The Lipkin–Meshkov–Glick model with 40 fermions: bounds from sums of squares

40 fermions occupy two 40-fold levels a distance 25 apart, in the multiplet of largest quasi-spin. They have the pair-scattering term −(S₊² + S₋²)/2, an exchange term 0.5 (S_x² + S_y²) and a one-body mixing −10 S_x. On the 41 states of S = 20, with [S_x, S_y] = iS_z,
H = −0.5 S_x² + 1.5 S_y² − 10 S_x + 25 S_z.
Bound the lowest eigenvalue E.

Bounds are rounded outwards (lower ones down, upper ones up). Gaps and percentages come from the printed numbers, unless stated otherwise.

A coherent state along the unit vector n has ⟨S_x²⟩ = 390 n_x² + 10, so ⟨H⟩ = −195 n_x² + 585 n_y² − 200 n_x + 500 n_z + 10. At n = (0.68, 0, −√0.5376), E ≤ −582.77. At the unrounded minimum the curvatures of ⟨H⟩/S are 23.73 and 92.67, so harmonic fluctuations would lower its −582.775 by (√92.67 − √23.73)²/4, to −588.428 (uncertified). With m the projection on the unrounded best n, the states m = 19 and 18 lie 58.2 and 115 above m = 20, and |⟨20|H|18⟩| ≈ 24.7. Mixing m ≥ 18 gives E ≤ −587.864, m ≥ 16 gives E ≤ −588.554, m ≥ 12 gives E ≤ −588.676 and m ≥ 4 gives E ≤ −588.679.

Berezin–Lieb. H is an integral over coherent-state projectors, which resolve the identity, of a function found by S_x → 21 n_x and S_x² → 21·21.5 n_x² − 10.5. So E is at least that function's minimum on the sphere. The function is −225.75 n_x² + 677.25 n_y² − 210 n_x + 525 n_z − 10.5. Adding 374.745 (n² − 1) and completing squares, E ≥ −10.5 − 374.745 − 105²/148.995 − 262.5²/374.745 ≥ −643.12.

Real squares. Adding 0.85 times the Casimir S_x² + S_y² + S_z² = 420 gives H + 357 = 0.35 S_x² + 2.35 S_y² + 0.85 S_z² − 10 S_x + 25 S_z. Completing each square, E ≥ −357 − 5²/0.35 − 12.5²/0.85 ≥ −612.26. Equality would need the sharp values S_x ≈ 14.3, S_y = 0 and S_z ≈ −14.7, against ΔS_x ΔS_y ≥ |⟨S_z⟩|/2 ≈ 7.35.

Complex squares are positive too, and bring in the commutators:
A = 0.331 S_x − 0.502 iS_y − 4.429, A†A = 0.109561 S_x² + 0.252004 S_y² − 2.931998 S_x + 0.166162 S_z + 19.616041,
B = 0.831 S_z − 1.142 iS_y + 12.249, B†B = 1.304164 S_y² + 0.690561 S_z² − 0.949002 S_x + 20.357838 S_z + 150.038001.
With 0.831 times the Casimir,
H + 349.02 = 0.331 S_x² + 2.331 S_y² + 0.831 S_z² − 10 S_x + 25 S_z = A†A/0.331 + B†B/0.831 + r S_y² − 4.429²/0.331 − 12.249²/0.831,
where r = 2.331 − 0.502²/0.331 − 1.142²/0.831 ≈ 0.00027 > 0. So E ≥ −349.02 − 4.429²/0.331 − 12.249²/0.831 ≥ −588.84.

Diagonalization gives E ≤ −588.67967, which is about 5.90 below the best coherent state's −582.775. Gaps are shares of that 5.90. The ground state's unrounded moments give ⟨A†A/0.331⟩ ≈ 0.093, ⟨B†B/0.831⟩ ≈ 0.060 and ⟨r S_y²⟩ ≈ 0.0013. The harmonic estimate is too high by 4.3%. The best sums of squares of polynomials of degree d in the spin give these bounds, beside the (uncertified) moments of their dual solutions. Each row has its own certificate, which isn't printed, so d = 1 can beat the rounded squares above.
d | operators | E ≥ | gap | ⟨S_x²⟩ | ⟨S_y²⟩ | ⟨S_z²⟩ | ⟨S_x⟩ | ⟨S_z⟩ | time
1 | 4 | −588.83212 | 2.6% | 189.20 | 4.86 | 225.94 | 13.34 | −14.72 | 30 ms
2 | 9 | −588.67969 | 0.00034% | 189.51 | 4.97 | 225.52 | 13.35 | −14.71 | 80 ms
exact | – | −588.67968 | – | 189.51 | 4.97 | 225.52 | 13.35 | −14.71 | –

For other spins, with the linear terms multiplied by S/20, the energy, that scale and each method's gap are below. The row S = 20 uses the figures above, and the others unrounded ones.
S | E ≤ | scale | Berezin–Lieb | real squares | d = 1 | d = 2
5 | −35.65 | 1.53 | 941% | 375% | 13% | ≤0.01%
10 | −145.61 | 2.99 | 926% | 390% | 5.5% | ≤0.01%
20 | −588.67 | 5.90 | 923% | 400% | 2.6% | 0.00034%
40 | −2367.49 | 11.7 | 921% | 405% | 1.3% | ≤0.01%
80 | −9495.86 | 23.3 | 921% | 407% | 0.62% | ≤0.01%